Gap of an Ising-like XXZ ferromagnet on the stack of kagome layers

Spins ½ sit on the stack of kagome layers (each site has 4 in-plane bonds and 2 interlayer bonds). H sums a term h over the bonds: P + (3/2)Q on in-plane bonds and (1/2)P + (3/4)Q on interlayer bonds, where P projects on |↑↑⟩ − |↓↓⟩ and Q on the singlet. Bound the least nonzero level Δ in the limit of large tori.

All bounds are rounded outwards (lower ones down, upper ones up). The percentage width comes from the printed bounds.

In Pauli matrices, h = 5/8 − (5/8)XX′ − (1/8)YY′ − (1/8)ZZ′ on in-plane bonds and h = 5/16 − (5/16)XX′ − (1/16)YY′ − (1/16)ZZ′ on interlayer bonds. The two uniform products of |↑⟩ ± |↓⟩ have zero energy, and overlap by 0 per site.

Upper bounds. Call one ground state's spin 0 and the orthogonal spin 1. Then h on in-plane bonds gives 01 the energy 5/4, with amplitude −1/4 for 01 ↔ 10; h on interlayer bonds gives 01 the energy 5/8, with amplitude −1/8 for 01 ↔ 10. Waves of a few flips become orthogonal to both ground states on large tori. One flip spread evenly over all sites costs 4 × 1 + 2 × 1/2 = 5.

Lower bounds come from H² ≥ γH. In H², products of disjoint bonds are ≥ 0, and adjacent ones obey {h,h′} ≥ −c(h + h′), with c set by the worse parity sector of three spins:
in-plane then in-plane, on ↑↑↑, ↓↓↑, ↓↑↓, ↑↓↓: h + h′ = [[4,−2,0,−2], [−2,5,−3,0], [0,−3,6,−3], [−2,0,−3,5]]/4, {h,h′} = [[8,−10,12,−10], [−10,12,−15,13], [12,−15,18,−15], [−10,13,−15,12]]/16, c = 1/20
in-plane then interlayer, on ↑↑↑, ↓↓↑, ↓↑↓, ↑↓↓: h + h′ = [[6,−4,0,−2], [−4,7,−3,0], [0,−3,9,−6], [−2,0,−6,8]]/8, {h,h′} = [[8,−10,12,−10], [−10,12,−15,13], [12,−15,18,−15], [−10,13,−15,12]]/32, c = (−16 + 3√34)/40 ≤ 0.038
interlayer then interlayer, on ↑↑↑, ↓↓↑, ↓↑↓, ↑↓↓: h + h′ = [[4,−2,0,−2], [−2,5,−3,0], [0,−3,6,−3], [−2,0,−3,5]]/8, {h,h′} = [[8,−10,12,−10], [−10,12,−15,13], [12,−15,18,−15], [−10,13,−15,12]]/64, c = 1/40
Also h ≤ h² ≤ (3/2)h on in-plane bonds and (1/2)h ≤ h² ≤ (3/4)h on interlayer bonds. So the weakest bonds, the interlayer ones, are left with γ = 1/2 − 8 × 0.038 − 2 × 0.025, and Δ ≥ 0.146.

Knabe's argument squares the star of bonds at each site, which counts each adjacent pair once and each h² twice. The star of 6 has gap ≥ 0.619. Then the weakest bonds, the in-plane ones, are left with γ = 0.619 + 0.619 − 3/2 ≈ −0.26, which proves nothing.
The triangles of bonds have gap 2. Square each instead, correct the count of h², and pay c for the adjacent pairs left over. Then the weakest bonds, the interlayer ones, are left with γ = 1/2 − 8 × 0.038 − 2 × 0.025, and Δ ≥ 0.146.

A semidefinite program instead splits H² − γH, sharing out its nearby products and each P and Q among clusters so that every cluster's operator is ≥ 0:
clusters added | shapes so far | unknown weights | Δ ≥ | seconds
three connected sites | 4 | 10 | 0.448 | 0.04
a site with its neighbours and all their mutual bonds | 5 | 24 | 0.599 | 0.2
loops of 3, 4 and 6 sites | 7 | 36 | 2.99 | 0.2
all connected sets of 4 | 19 | 122 | 3.04 | 0.5
all connected sets of 5 | 64 | 701 | 3.11 | 3
two loops with a common bond, up to 7 sites | 68 | 765 | 4.99992 | 3
Without the products of disjoint bonds, the last row would give 0.604.

So 4.99992 ≤ Δ ≤ 5, a width of 0.0016% of the upper bound.